CH₃⁷⁺ as a chain with a short middle bond: a lower bound from the local energy of a Jastrow function, built term by term from a shortlist

Two electrons move around these fixed nuclei, with positions (x, y, z) in bohr:
  1: charge 6 at (0, 0, −0.012)
  2: charge 1 at (0, 0, 0.456)
  3: charge 1 at (0, 0, 0.816)
  4: charge 1 at (0, 0, 1.284)
E is the ground-state energy. In atomic units, without the constant repulsion between the nuclei, H = −∇²/2 + V, where ∇ acts on the coordinates of both electrons, u is the distance between them, and V is 1/u plus the sum over electrons and nuclei of −(charge)/(distance). Write Δ for ∇².
A variational calculation with many Gaussians gives −40.735, a little above E (computed). The task is to prove a lower bound without a basis set.

Terms that are alike share a coefficient, and are written as sums:
  Σ is over all the nuclei
  Σ_A is over nucleus 1
  Σ_B is over nucleus 2
  Σ_C is over nucleus 3
  Σ_D is over nucleus 4
  Σ_K is over the pair (2, 3), 0.36 apart
  Σ_L is over the pair (1, 2), 0.47 apart
Inside a sum, a is an electron's distance from the first nucleus and b from the second. So |∇a| = 1 and Δa = 2/a, and c = ∇a·∇b is the cosine of the angle between the directions to the two nuclei. Also r² = x² + y² + z². A term for one electron stands for its sum over both.
Terms for both electrons depend on u and, inside a sum, on the electrons' distances a₁ and a₂ from the nucleus, on Hylleraas's coordinates s = a₁ + a₂ and t = a₁ − a₂, and on the scalar product h of their positions measured from it. In those terms p = a₁a₂, and c is instead h/p, the cosine of the angle between the electrons. Then
  |∇s|² = 2, |∇t|² = 2, |∇u|² = 2, |∇h|² = (s² + t²)/2, ∇s·∇t = 0, ∇s·∇u = s(1 − c)/u, ∇s·∇h = sc, ∇t·∇u = t(1 + c)/u, ∇t·∇h = −tc, ∇u·∇h = −u, Δs = 2s/p, Δt = −2t/p, Δu = 4/u, Δh = 0.
They may also use w = z/(0.05 + r²), with a subscript for the electron.

The local energy of φ = exp(−S) is
  W = Hφ/φ = V + ΔS/2 − |∇S|²/2.
For any state ψ, integration by parts gives ⟨ψ|H − W|ψ⟩ = ∫|∇ψ − ψ∇φ/φ|²/2 ≥ 0, so E ≥ inf W (Barta's inequality). Here S must be finite inside the region. It may have cusps, but no kink across a surface, which would add a delta function to W. W is concave in the coefficients of S, so optimizing them is a convex problem with one constraint for each configuration, and only a few constraints are active. Adding a multiple of f to S changes W at the rate Δf/2 − ∇S·∇f. It can raise the best bound by at most its coefficient times the sum of these rates, weighted by the active constraints' Lagrange multipliers. Limits are for ε → 0⁺. Where W diverges, the constraint is that its leading coefficient is not negative, and the rates are those of that coefficient. The rates use the printed coefficients. Multipliers and optimized values are only computed. The multipliers add up to 1, apart from those where W diverges, and negligible ones are left out. “Proved” means that W ≥ the bound was verified for all configurations by interval arithmetic on boxes, with 1/r as a coordinate far away, and with each pole bounded through its coefficient. In six dimensions that is costly, so only the last S is proved. To keep it affordable, the optimization holds the coefficient of each pole at a nucleus above 0.072, and that of 1/u above 0.15. The proved bound is rounded down, and the gaps and the final percentage come from the printed energies.

Start with S = α Σ_A(a) + β Σ_B(a) + γ Σ_C(a) + δ Σ_D(a), a product of orbitals on all the nuclei. W's poles at the nuclei must not be negative, so α ≥ 6, β ≥ 1, γ ≥ 1 and δ ≥ 1. But far away all the ∇a are parallel, so |∇S|² tends to at least 162, and the best bound is only −81. S needs each cusp only near its own nucleus.

The first new term comes from a scan of logarithms and reciprocals of sums over the nuclei, with constants sized from the charges and the variational calculation. Every candidate in turn is added, with all the coefficients roughly optimized, and one is picked by how much of the gap to the computed E it closes, with a penalty for its length. The other candidates shown are sampled afterwards, favouring those that gain, but leaving out any that beat it or nearly tie.

Round 1. About 220 candidates are tried for a term ηf, including these:
  f = ln(Σ_A(exp(−5a)) + Σ_B(exp(−5a)) + 0.5 Σ_C(exp(−5a)) + Σ_D(exp(−5a))).
  f = ln(10 Σ_A(exp(−3a)) + Σ_B(exp(−3a)) + Σ_C(exp(−3a)) + Σ_D(exp(−3a))).
  f = ln(Σ_A(exp(−3a)) + 0.5 Σ_B(exp(−3a)) + Σ_C(exp(−3a)) + Σ_D(exp(−3a))).
  f = ln(Σ(exp(−8a))), for which, with m for the sum, ∇m = Σ((−8 exp(−8a))∇a), Δm = Σ((64 − 16/a) exp(−8a)) and Δf = Δm/m − |∇m|²/m².
  f = ln(Σ_A(exp(−3a)) + Σ_B(exp(−3a)) + 0.7 Σ_C(exp(−3a)) + Σ_D(exp(−3a))).
With all the coefficients optimized again:
  f | best η | bound
  ln(Σ_A(exp(−5a)) + Σ_B(exp(−5a)) + 0.5 Σ_C(exp(−5a)) + Σ_D(exp(−5a))) | −0.32 | −43.5
  ln(10 Σ_A(exp(−3a)) + Σ_B(exp(−3a)) + Σ_C(exp(−3a)) + Σ_D(exp(−3a))) | −1.4 | −42.9
  ln(Σ_A(exp(−3a)) + 0.5 Σ_B(exp(−3a)) + Σ_C(exp(−3a)) + Σ_D(exp(−3a))) | −0.75 | −43.6
  ln(Σ(exp(−8a))) | −0.19 | −44.2
  ln(Σ_A(exp(−3a)) + Σ_B(exp(−3a)) + 0.7 Σ_C(exp(−3a)) + Σ_D(exp(−3a))) | −0.69 | −43.8
Keep ln(10 Σ_A(exp(−3a)) + Σ_B(exp(−3a)) + Σ_C(exp(−3a)) + Σ_D(exp(−3a))), so that S = α Σ_A(a) + β Σ_B(a) + γ Σ_C(a) + δ Σ_D(a) + η ln(10 Σ_A(exp(−3a)) + Σ_B(exp(−3a)) + Σ_C(exp(−3a)) + Σ_D(exp(−3a))).
Refined further, the optimum has η ≈ −1.47, δ ≈ 0.659, γ ≈ −0.746, β ≈ 0.111 and α ≈ 1.82, and before rounding gives inf W ≈ −42.94 (computed), which leaves a gap of 2.2 to the computed E.
At the optimum, the active constraints are:
  (1) electron 1 at (−0.16, 0, 0.17), 0.24 from nucleus 1; electron 2 at (0.43, 0, −0.31), 0.52 from nucleus 1; u ≈ 0.76: multiplier 0.98
  (2) electron 1 at (−0.28, 0, 0.12), 0.31 from nucleus 1; electron 2 at (0.28, 0, 0.12), 0.31 from nucleus 1; u ≈ 0.56: multiplier 0.02
  (3) electron 1 at (ε, 0, −0.012), on nucleus 1; electron 2 at (0.3, 0, −2), 2.0 from nucleus 1; u ≈ 2.0: εW → α − 2.9η − 6 (to three digits), multiplier 5.7

Later terms often gain nothing until others are there, so a larger search, which is not shown, first makes a shortlist. From about 360 simple terms, sized in the same way, it adds many to S, picking each to reduce the mean square of W's shortfall below a goal near the computed E. It then drops the least useful of them until 10 are left, and repeats the adding and dropping twice more.
The later rounds go back to the S of round 1, and only decide in what order to add these terms, and when to stop. Each optimizes roughly with every unused one, then fully with the three that look best, and keeps the best of those. Their pairs are tried too, and the best pair is kept instead if it does clearly better and none of the three gains much alone. Only then are the pairs shown, without near-ties. A few other terms are drawn at random for comparison. They are never kept, and are left out if they nearly tie with the best of the three, or beat it.

Round 2. The shortlist has 10 candidates for a term ζf, and these look best:
  f = Σ_L(1/(0.01 + ab)), Δf = Σ_L(−2a/(b(0.01 + ab)²) − 2b/(a(0.01 + ab)²) − 2c/(0.01 + ab)² + 2a²/(0.01 + ab)³ + 2b²/(0.01 + ab)³ + 4abc/(0.01 + ab)³).
  f = u/(0.5 + u), Δf = 4/(u(0.5 + u)) − 8/(0.5 + u)² + 4u/(0.5 + u)³.
  f = u, Δf = 4/u.
Others, for comparison:
  f = ln(0.7 Σ_A(exp(−3a)) + Σ_B(exp(−3a)) + Σ_C(exp(−3a)) + Σ_D(exp(−3a))).
  f = 1/(0.01 + r²), Δf = 8r²/(0.01 + r²)³ − 6/(0.01 + r²)².
With all the coefficients optimized again:
  f | rates at (1), (2), (3) | weighted sum | best ζ | bound
  Σ_L(1/(0.01 + ab)) | 160, 300, −4700 | −27000 | −0.000019 | −42.54
  u/(0.5 + u) | −3.4, −4.1, 0 | −3.4 | −0.21 | −42.49
  u | −9.1, −7.3, 0 | −9.1 | −0.085 | −42.45
  ln(0.7 Σ_A(exp(−3a)) + Σ_B(exp(−3a)) + Σ_C(exp(−3a)) + Σ_D(exp(−3a))) | 9.8, 7.6, −2.0 | −1.6 | −0.085 | −42.85
  1/(0.01 + r²) | 800, 790, 0 | 800 | 0.000069 | −42.89
Keep u, so that S = α Σ_A(a) + β Σ_B(a) + γ Σ_C(a) + δ Σ_D(a) + η ln(10 Σ_A(exp(−3a)) + Σ_B(exp(−3a)) + Σ_C(exp(−3a)) + Σ_D(exp(−3a))) + ζu.
Refined further, the optimum has ζ ≈ −0.0853, η ≈ −1.45, δ ≈ 0.67, γ ≈ −0.727, β ≈ 0.074 and α ≈ 1.87, and before rounding gives inf W ≈ −42.45 (computed), which leaves a gap of 1.7.
At the optimum, the active constraints are:
  (1) electron 1 at (0.13, 0, 0.08), 0.16 from nucleus 1; electron 2 at (1.15, 0, −0.18), 1.2 from nucleus 1; u ≈ 1.1: multiplier 0.8
  (2) electron 1 at (0, 0, 0.15), 0.16 from nucleus 1; electron 2 at (0, 0, 4.3), 3.0 from nucleus 4; u ≈ 4.2: multiplier 0.17
  (3) electron 1 at (0, 0, 0.57), 0.11 from nucleus 2; electron 2 at (0, 0, 0.11), 0.12 from nucleus 1; u ≈ 0.46: multiplier 0.03
  (4) electron 1 at (ε, 0, −0.012), on nucleus 1; electron 2 at (0.3, 0, −2), 2.0 from nucleus 1; u ≈ 2.0: εW → α − 2.9η − 6 (to three digits), multiplier 4.8
  (5) electron 1 at (ε, 0, 0.816), on nucleus 3; electron 2 at (0.05, 0, 0.26), 0.20 from nucleus 2; u ≈ 0.56: εW → γ − 1.24η − 1 (to three digits), multiplier 0.12

Round 3. The shortlist has nine candidates for a term κf, and these look best:
  f = Σ_A(t²/(0.3 + u)), Δf = Σ_A(4/(0.3 + u) − 4t²/(p(0.3 + u)) − 4t²(2 + c)/(u(0.3 + u)²) + 4t²/(0.3 + u)³).
  f = Σ_L(1/(0.01 + ab)).
  f = Σ_A(t²/((0.3 + s)(0.3 + u))).
Others, for comparison:
  f = Σ(1/((0.2 + a₁²)(0.2 + a₂²))).
  f = Σ_K(b/(0.05 + a)), Δf = Σ_K(2/(b(0.05 + a)) − 2b/(a(0.05 + a)²) − 2c/(0.05 + a)² + 2b/(0.05 + a)³).
  f = (w₁ − w₂)².
  f = Σ_B(ln(0.3 + s)), Δf = Σ_B(2s/(p(0.3 + s)) − 2/(0.3 + s)²).
With all the coefficients optimized again:
  f | rates at (1), (2), (3), (4), (5) | weighted sum | best κ | bound
  Σ_A(t²/(0.3 + u)) | −7.8, −12, −8.1, −1.7, 0 | −17 | −0.14 | −42.02
  Σ_L(1/(0.01 + ab)) | 290, −76, 570, −4700, 0 | −22000 | −0.000011 | −42.28
  Σ_A(t²/((0.3 + s)(0.3 + u))) | −3.0, −1.6, −7.4, −1.1, 0 | −8.2 | −0.097 | −42.31
  Σ(1/((0.2 + a₁²)(0.2 + a₂²))) | 22.0, −4.67, −516, 0, 0 | 1.3 | no gain (meaning under about 1% of what is left to gain)
  Σ_K(b/(0.05 + a)) | −2.2, −20, 91, 0, 2.4 | −2.1 | no gain
  (w₁ − w₂)² | −31, −470, 11, 0, 0 | −100 | no gain
  Σ_B(ln(0.3 + s)) | −0.82, 0.61, 15, 0, 0 | −0.10 | no gain
Keep Σ_A(t²/(0.3 + u)), so that S = α Σ_A(a) + β Σ_B(a) + γ Σ_C(a) + δ Σ_D(a) + η ln(10 Σ_A(exp(−3a)) + Σ_B(exp(−3a)) + Σ_C(exp(−3a)) + Σ_D(exp(−3a))) + ζu + κ Σ_A(t²/(0.3 + u)).
Refined further, the optimum has κ ≈ −0.143, ζ ≈ −0.182, η ≈ −1.5, δ ≈ 0.389, γ ≈ −0.246, β ≈ −0.0864 and α ≈ 1.73, and before rounding gives inf W ≈ −42.02 (computed), which leaves a gap of 1.3.
At the optimum, the active constraints are:
  (1) electron 1 at (0.163, 0.006, 0.158), 0.24 from nucleus 1; electron 2 at (0.508, 0, −0.142), 0.52 from nucleus 1; u ≈ 0.46: multiplier 0.47
  (2) electron 1 at (−0.18, 0, 0.18), 0.26 from nucleus 1; electron 2 at (0.18, 0, 0.18), 0.26 from nucleus 1; u ≈ 0.36: multiplier 0.29
  (3) electron 1 at (−0.03, 0, −0.26), 0.25 from nucleus 1; electron 2 at (0.26, 0, −0.84), 0.87 from nucleus 1; u ≈ 0.65: multiplier 0.24
  (4) electron 1 at (ε, 0, 0.456), on nucleus 2; electron 2 at (0.2, 0, 0.16), 0.26 from nucleus 1; u ≈ 0.36: εW → β − 0.773η − 1 (to three digits), multiplier 0.047
  (5) electron 1 at (ε², 0, −0.012), on nucleus 1; electron 2 at (0.2ε, 0, −0.012 − ε), on nucleus 1; u → 0: ε²W → α − 2.9η − 6 (to three digits), multiplier 5.2

Round 4. The shortlist has eight candidates for a term νf, and these look best:
  f = Σ_L(ab/(0.5 + a + b)), Δf = Σ_L(2a/(b(0.5 + a + b)) + 2b/(a(0.5 + a + b)) + 2c/(0.5 + a + b) − 2a(2 + c)/(0.5 + a + b)² − 2b(2 + c)/(0.5 + a + b)² + 4ab(1 + c)/(0.5 + a + b)³).
  f = ln(Σ_A(exp(−5a)) + 0.1 Σ_B(exp(−5a)) + Σ_C(exp(−5a)) + Σ_D(exp(−5a))).
  f = Σ_L(1/(0.01 + ab)).
Others, for comparison:
  f = Σ_A(t²u/(0.2 + s)³), Δf = Σ_A(4t²(2 + c)/(u(0.2 + s)³) + 4u/(0.2 + s)³ − 4t²u/(p(0.2 + s)³) + 6st²(c − 1)/(u(0.2 + s)⁴) − 6st²u/(p(0.2 + s)⁴) + 24t²u/(0.2 + s)⁵).
  f = Σ(t²u/(1 + s)²), Δf = Σ(4t²(2 + c)/(u(1 + s)²) + 4u/(1 + s)² − 4t²u/(p(1 + s)²) + 4st²(c − 1)/(u(1 + s)³) − 4st²u/(p(1 + s)³) + 12t²u/(1 + s)⁴).
  f = ln(Σ_A(exp(−5a)) + Σ_B(exp(−5a)) + 0.1 Σ_C(exp(−5a)) + Σ_D(exp(−5a))).
With all the coefficients optimized again:
  f | rates at (1), (2), (3), (4), (5) | weighted sum | best ν | bound
  Σ_L(ab/(0.5 + a + b)) | −2.1, −0.37, −3.9, 0.48, 0.48 | 0.49 | 0.74 | −41.76
  ln(Σ_A(exp(−5a)) + 0.1 Σ_B(exp(−5a)) + Σ_C(exp(−5a)) + Σ_D(exp(−5a))) | 27.9, 16.3, 37.4, −1.32, −4.87 | 1.4 | 0.17 | −41.86
  Σ_L(1/(0.01 + ab)) | 190, 240, 210, −4700, −4700 | −24000 | −0.000034 | −41.56
  Σ_A(t²u/(0.2 + s)³) | 1.9, 1.9, 3.7, 0, 0 | 2.3 | 0.050 | −41.92
  Σ(t²u/(1 + s)²) | 0.15, 0.77, 2.5, −0.18, 0 | 0.89 | no gain
  ln(Σ_A(exp(−5a)) + Σ_B(exp(−5a)) + 0.1 Σ_C(exp(−5a)) + Σ_D(exp(−5a))) | 24.7, 7.29, 38.4, −4.43, −4.55 | −0.93 | −0.050 | −41.99
Keep Σ_L(1/(0.01 + ab)), so that S = α Σ_A(a) + β Σ_B(a) + γ Σ_C(a) + δ Σ_D(a) + η ln(10 Σ_A(exp(−3a)) + Σ_B(exp(−3a)) + Σ_C(exp(−3a)) + Σ_D(exp(−3a))) + ζu + κ Σ_A(t²/(0.3 + u)) + ν Σ_L(1/(0.01 + ab)).
Refined further, the optimum has ν ≈ −0.0000339, κ ≈ −0.154, ζ ≈ −0.175, η ≈ −1.41, δ ≈ −0.157, γ ≈ 0.362, β ≈ −0.136 and α ≈ 1.83, and before rounding gives inf W ≈ −41.56 (computed), which leaves a gap of 0.83.
At the optimum, the active constraints are:
  (1) electron 1 at (0.086, 0.001, −0.087), 0.11 from nucleus 1; electron 2 at (0.267, 0, 0.182), 0.33 from nucleus 1; u ≈ 0.32: multiplier 0.794
  (2) electron 1 at (−0.13, 0.15, 0.11), 0.23 from nucleus 1; electron 2 at (0.19, 0, 0.11), 0.23 from nucleus 1; u ≈ 0.35: multiplier 0.16
  (3) electron 1 at (0.12, 0, −0.05), 0.13 from nucleus 1; electron 2 at (0.04, 0, 0.25), 0.21 from nucleus 2; u ≈ 0.31: multiplier 0.04
  (4) electron 1 at (0.01, 0, 0.43), 0.028 from nucleus 2; electron 2 at (0.14, 0, 0.05), 0.15 from nucleus 1; u ≈ 0.40: multiplier 0.006
  (5) electron 1 at (ε², 0, −0.012), on nucleus 1; electron 2 at (0.2ε, 0, −0.012 − ε), on nucleus 1; u → 0: ε²W → α − 2.9η − 4680ν − 6 (to three digits), multiplier 0.13

Round 5. The shortlist has seven candidates for a term τf, and these look best:
  f = Σ_L(ab/(0.5 + a + b)).
  f = u/(0.3 + u), Δf = 4/(u(0.3 + u)) − 8/(0.3 + u)² + 4u/(0.3 + u)³.
  f = u/(0.5 + u).
Others, for comparison:
  f = Σ(u²/(1 + s + u)²), Δf = Σ(12/(1 + s + u)² − 8s(1 − c)/(1 + s + u)³ − 24u/(1 + s + u)³ − 4su²/(p(1 + s + u)³) + 12su(1 − c)/(1 + s + u)⁴ + 24u²/(1 + s + u)⁴).
  f = ln(Σ_A(exp(−6a)) + 2 Σ_B(exp(−6a)) + Σ_C(exp(−6a)) + Σ_D(exp(−6a))).
  f = ln(Σ_A(exp(−12a)) + Σ_B(exp(−12a)) + 10 Σ_C(exp(−12a)) + Σ_D(exp(−12a))).
With all the coefficients optimized again:
  f | rates at (1), (2), (3), (4), (5) | weighted sum | best τ | bound
  Σ_L(ab/(0.5 + a + b)) | 0.34, −0.77, 1.4, 16, 0.48 | 0.36 | 0.52 | −41.44
  u/(0.3 + u) | −2.0, −4.3, −3.4, −0.099, 0 | −2.4 | −0.087 | −41.37
  u/(0.5 + u) | −1.3, −3.7, −2.6, 0.29, 0 | −1.7 | −0.16 | −41.31
  Σ(u²/(1 + s + u)²) | 0.80, −1.1, −0.085, −0.31, 0 | 0.45 | 0.40 | −41.40
  ln(Σ_A(exp(−6a)) + 2 Σ_B(exp(−6a)) + Σ_C(exp(−6a)) + Σ_D(exp(−6a))) | −2.2, 13, −31, −210, −5.3 | −2.9 | −0.018 | −41.54
  ln(Σ_A(exp(−12a)) + Σ_B(exp(−12a)) + 10 Σ_C(exp(−12a)) + Σ_D(exp(−12a))) | 11, 52, −31, −410, −12 | 12 | 0.0039 | −41.53
Keep u/(0.5 + u), so that S = α Σ_A(a) + β Σ_B(a) + γ Σ_C(a) + δ Σ_D(a) + η ln(10 Σ_A(exp(−3a)) + Σ_B(exp(−3a)) + Σ_C(exp(−3a)) + Σ_D(exp(−3a))) + ζu + κ Σ_A(t²/(0.3 + u)) + ν Σ_L(1/(0.01 + ab)) + τu/(0.5 + u).
Refined further, the optimum has τ ≈ −0.164, ν ≈ −0.0000309, κ ≈ −0.138, ζ ≈ −0.0755, η ≈ −1.43, δ ≈ 0.169, γ ≈ −0.000914, β ≈ −0.0943 and α ≈ 1.79, and before rounding gives inf W ≈ −41.31 (computed), which leaves a gap of 0.58.

Round 6. The shortlist has six candidates for a term ξf, and these look best:
  f = Σ_A(t²/(0.3 + s)²), Δf = Σ_A(4/(0.3 + s)² − 4t²/(p(0.3 + s)²) − 4st²/(p(0.3 + s)³) + 12t²/(0.3 + s)⁴).
  f = Σ_L(ab/(0.5 + a + b)).
  f = ln(Σ_A(exp(−5a)) + 0.1 Σ_B(exp(−5a)) + Σ_C(exp(−5a)) + Σ_D(exp(−5a))).
Others, for comparison:
  f = Σ_C(√(0.1 + a²)), Δf = Σ_C(3/√(0.1 + a²) − a²/((0.1 + a²)√(0.1 + a²))).
  f = ln(Σ_A(exp(−5a)) + Σ_B(exp(−5a)) + Σ_C(exp(−5a)) + 5 Σ_D(exp(−5a))).
  f = Σ_A(u/(1 + s)²), Δf = Σ_A(4/(u(1 + s)²) − 4s(1 − c)/(u(1 + s)³) − 4su/(p(1 + s)³) + 12u/(1 + s)⁴).
With all the coefficients optimized again:
  f | best ξ | bound
  Σ_A(t²/(0.3 + s)²) | 0.042 | −41.276
  Σ_L(ab/(0.5 + a + b)) | 0.52 | −41.180
  ln(Σ_A(exp(−5a)) + 0.1 Σ_B(exp(−5a)) + Σ_C(exp(−5a)) + Σ_D(exp(−5a))) | 0.15 | −41.179
  Σ_C(√(0.1 + a²)) | 0.99 | −41.275
  ln(Σ_A(exp(−5a)) + Σ_B(exp(−5a)) + Σ_C(exp(−5a)) + 5 Σ_D(exp(−5a))) | −0.018 | −41.283
  Σ_A(u/(1 + s)²) | 0.028 | −41.297
Keep ln(Σ_A(exp(−5a)) + 0.1 Σ_B(exp(−5a)) + Σ_C(exp(−5a)) + Σ_D(exp(−5a))), so that S = α Σ_A(a) + β Σ_B(a) + γ Σ_C(a) + δ Σ_D(a) + η ln(10 Σ_A(exp(−3a)) + Σ_B(exp(−3a)) + Σ_C(exp(−3a)) + Σ_D(exp(−3a))) + ζu + κ Σ_A(t²/(0.3 + u)) + ν Σ_L(1/(0.01 + ab)) + τu/(0.5 + u) + ξ ln(Σ_A(exp(−5a)) + 0.1 Σ_B(exp(−5a)) + Σ_C(exp(−5a)) + Σ_D(exp(−5a))).
Refined further, the optimum has ξ ≈ 0.143, τ ≈ −0.162, ν ≈ −0.0000276, κ ≈ −0.152, ζ ≈ −0.0819, η ≈ −1.96, δ ≈ 0.193, γ ≈ 0.0267, β ≈ −0.186 and α ≈ 0.972, and before rounding gives inf W ≈ −41.18 (computed), which leaves a gap of 0.45.

Round 7. The shortlist has five candidates for a term θf, and these look best:
  f = Σ_L(ab/(0.5 + a + b)).
  f = Σ_A(t²/(0.3 + s)²).
  f = Σ_A(u²/(0.3 + s + u)²), Δf = Σ_A(12/(0.3 + s + u)² − 8s(1 − c)/(0.3 + s + u)³ − 24u/(0.3 + s + u)³ − 4su²/(p(0.3 + s + u)³) + 12su(1 − c)/(0.3 + s + u)⁴ + 24u²/(0.3 + s + u)⁴).
Others, for comparison:
  f = ln(Σ_A(exp(−12a)) + 10 Σ_B(exp(−12a)) + Σ_C(exp(−12a)) + Σ_D(exp(−12a))).
  f = ln(Σ_A(exp(−6a)) + 0.5 Σ_B(exp(−6a)) + Σ_C(exp(−6a)) + Σ_D(exp(−6a))).
  f = ln(Σ_A(exp(−12a)) + Σ_B(exp(−12a)) + Σ_C(exp(−12a)) + 0.2 Σ_D(exp(−12a))).
  f = Σ_K(ln(0.03 + ab)), Δf = Σ_K(2a/(b(0.03 + ab)) + 2b/(a(0.03 + ab)) + 2c/(0.03 + ab) − a²/(0.03 + ab)² − b²/(0.03 + ab)² − 2abc/(0.03 + ab)²).
With all the coefficients optimized again:
  f | best θ | bound
  Σ_L(ab/(0.5 + a + b)) | 0.28 | −41.15
  Σ_A(t²/(0.3 + s)²) | 0.045 | −41.14
  Σ_A(u²/(0.3 + s + u)²) | 0.025 | −41.17
  ln(Σ_A(exp(−12a)) + 10 Σ_B(exp(−12a)) + Σ_C(exp(−12a)) + Σ_D(exp(−12a))) | no gain
  ln(Σ_A(exp(−6a)) + 0.5 Σ_B(exp(−6a)) + Σ_C(exp(−6a)) + Σ_D(exp(−6a))) | no gain
  ln(Σ_A(exp(−12a)) + Σ_B(exp(−12a)) + Σ_C(exp(−12a)) + 0.2 Σ_D(exp(−12a))) | no gain
  Σ_K(ln(0.03 + ab)) | −0.036 | −41.16
Some pairs, as θf + ωg:
  f | g | best θ, ω | bound
  Σ_A(t²/(0.3 + s)²) | Σ_A(u²/(0.3 + s + u)²) | 0.046, 0.058 | −41.12
  Σ_A(t²/(0.3 + s)²) | Σ_L(ab/(0.5 + a + b)) | 0.056, 0.27 | −41.10
  Σ_L(ab/(0.5 + a + b)) | Σ_A(u²/(0.3 + s + u)²) | 0.31, 0.028 | −41.14
Keep Σ_A(t²/(0.3 + s)²) and Σ_L(ab/(0.5 + a + b)), so that S = α Σ_A(a) + β Σ_B(a) + γ Σ_C(a) + δ Σ_D(a) + η ln(10 Σ_A(exp(−3a)) + Σ_B(exp(−3a)) + Σ_C(exp(−3a)) + Σ_D(exp(−3a))) + ζu + κ Σ_A(t²/(0.3 + u)) + ν Σ_L(1/(0.01 + ab)) + τu/(0.5 + u) + ξ ln(Σ_A(exp(−5a)) + 0.1 Σ_B(exp(−5a)) + Σ_C(exp(−5a)) + Σ_D(exp(−5a))) + θ Σ_A(t²/(0.3 + s)²) + ω Σ_L(ab/(0.5 + a + b)).
Refined further, the optimum has ω ≈ 0.277, θ ≈ 0.0551, ξ ≈ 0.0809, τ ≈ −0.152, ν ≈ −0.0000392, κ ≈ −0.212, ζ ≈ −0.0924, η ≈ −1.48, δ ≈ 0.108, γ ≈ 0.0782, β ≈ −0.123 and α ≈ 1.93, and before rounding gives inf W ≈ −41.1 (computed), which leaves a gap of 0.37.
At the optimum, the active constraints with the largest multipliers are:
  (1) electron 1 at (0.08, 0, −0.16), 0.17 from nucleus 1; electron 2 at (0.34, 0, 0.15), 0.38 from nucleus 1; u ≈ 0.40: multiplier 0.4
  (2) electron 1 at (0.16, 0, −0.12), 0.19 from nucleus 1; electron 2 at (0.35, 0, 0.41), 0.35 from nucleus 2; u ≈ 0.56: multiplier 0.22
  (3) electron 1 at (0, 0, 0.03), 0.042 from nucleus 1; electron 2 at (0, 0, 0.17), 0.18 from nucleus 1; u ≈ 0.14: multiplier 0.13
  (4) electron 1 at (0.18, 0, −0.12), 0.21 from nucleus 1; electron 2 at (0.05, 0, 0.21), 0.23 from nucleus 1; u ≈ 0.35: multiplier 0.11

Round 8. The shortlist has three candidates for a term σf:
  f = Σ_A(u²/(0.3 + s + u)²).
  f = Σ_A(t²/((0.3 + s)(0.3 + u))).
  f = u/(0.3 + u).
Others, for comparison:
  f = Σ(h/(0.3 + s)), Δf = Σ(−2hs/(p(0.3 + s)²) − 2sc/(0.3 + s)² + 4h/(0.3 + s)³).
  f = Σ_L(ab/(0.05 + a + b)), Δf = Σ_L(2a/(b(0.05 + a + b)) + 2b/(a(0.05 + a + b)) + 2c/(0.05 + a + b) − 2a(2 + c)/(0.05 + a + b)² − 2b(2 + c)/(0.05 + a + b)² + 4ab(1 + c)/(0.05 + a + b)³).
With all the coefficients optimized again:
  f | best σ | bound
  Σ_A(u²/(0.3 + s + u)²) | 0.065 | −41.06
  Σ_A(t²/((0.3 + s)(0.3 + u))) | −0.098 | −41.02
  u/(0.3 + u) | no gain
  Σ(h/(0.3 + s)) | −0.015 | −41.09
  Σ_L(ab/(0.05 + a + b)) | no gain
Keep Σ_A(t²/((0.3 + s)(0.3 + u))), so that S = α Σ_A(a) + β Σ_B(a) + γ Σ_C(a) + δ Σ_D(a) + η ln(10 Σ_A(exp(−3a)) + Σ_B(exp(−3a)) + Σ_C(exp(−3a)) + Σ_D(exp(−3a))) + ζu + κ Σ_A(t²/(0.3 + u)) + ν Σ_L(1/(0.01 + ab)) + τu/(0.5 + u) + ξ ln(Σ_A(exp(−5a)) + 0.1 Σ_B(exp(−5a)) + Σ_C(exp(−5a)) + Σ_D(exp(−5a))) + θ Σ_A(t²/(0.3 + s)²) + ω Σ_L(ab/(0.5 + a + b)) + σ Σ_A(t²/((0.3 + s)(0.3 + u))).
Refined further, the optimum has σ ≈ −0.0963, ω ≈ 0.458, θ ≈ 0.145, ξ ≈ 0.0544, τ ≈ −0.156, ν ≈ −0.0000401, κ ≈ −0.17, ζ ≈ −0.109, η ≈ −1.24, δ ≈ 0.138, γ ≈ 0.0229, β ≈ −0.0799 and α ≈ 2.4, and before rounding gives inf W ≈ −41.017 (computed), which leaves a gap of 0.28.

Round 9. The shortlist has two candidates for a term λf:
  f = Σ_A(u²/(0.3 + s + u)²).
  f = u/(0.3 + u).
With all the coefficients optimized again:
  f | best λ | bound
  Σ_A(u²/(0.3 + s + u)²) | no gain
  u/(0.3 + u) | no gain
One pair, as λf + μg:
  f | g | best λ, μ | bound
  u/(0.3 + u) | Σ_A(u²/(0.3 + s + u)²) | 0.13, 0.14 | −40.973
Keep u/(0.3 + u) and Σ_A(u²/(0.3 + s + u)²), so that S = α Σ_A(a) + β Σ_B(a) + γ Σ_C(a) + δ Σ_D(a) + η ln(10 Σ_A(exp(−3a)) + Σ_B(exp(−3a)) + Σ_C(exp(−3a)) + Σ_D(exp(−3a))) + ζu + κ Σ_A(t²/(0.3 + u)) + ν Σ_L(1/(0.01 + ab)) + τu/(0.5 + u) + ξ ln(Σ_A(exp(−5a)) + 0.1 Σ_B(exp(−5a)) + Σ_C(exp(−5a)) + Σ_D(exp(−5a))) + θ Σ_A(t²/(0.3 + s)²) + ω Σ_L(ab/(0.5 + a + b)) + σ Σ_A(t²/((0.3 + s)(0.3 + u))) + λu/(0.3 + u) + μ Σ_A(u²/(0.3 + s + u)²).
Refined further, the optimum has μ ≈ 0.14, λ ≈ 0.132, σ ≈ −0.0508, ω ≈ 0.5, θ ≈ 0.0906, ξ ≈ 0.0429, τ ≈ −0.384, ν ≈ −0.0000214, κ ≈ −0.173, ζ ≈ −0.0989, η ≈ −1.19, δ ≈ 0.184, γ ≈ −0.0613, β ≈ −0.0386 and α ≈ 2.49, and before rounding gives inf W ≈ −40.973 (computed), which leaves a gap of 0.24.

With the coefficients rounded one at a time, optimizing the rest again, and with room left for the interval arithmetic,
  S = 2.48 Σ_A(a) − 0.027 Σ_B(a) − 0.08 Σ_C(a) + 0.19 Σ_D(a) − 1.19 ln(10 Σ_A(exp(−3a)) + Σ_B(exp(−3a)) + Σ_C(exp(−3a)) + Σ_D(exp(−3a))) − 0.098u − 0.174 Σ_A(t²/(0.3 + u)) − 0.00003 Σ_L(1/(0.01 + ab)) − 0.38u/(0.5 + u) + 0.04 ln(Σ_A(exp(−5a)) + 0.1 Σ_B(exp(−5a)) + Σ_C(exp(−5a)) + Σ_D(exp(−5a))) + 0.09 Σ_A(t²/(0.3 + s)²) + 0.5 Σ_L(ab/(0.5 + a + b)) − 0.05 Σ_A(t²/((0.3 + s)(0.3 + u))) + 0.13u/(0.3 + u) + 0.14 Σ_A(u²/(0.3 + s + u)²)
is proved to give E ≥ −41. Without the electrons' repulsion the energy would be −44.33 (computed), so the bound recovers about 93% of what the repulsion adds.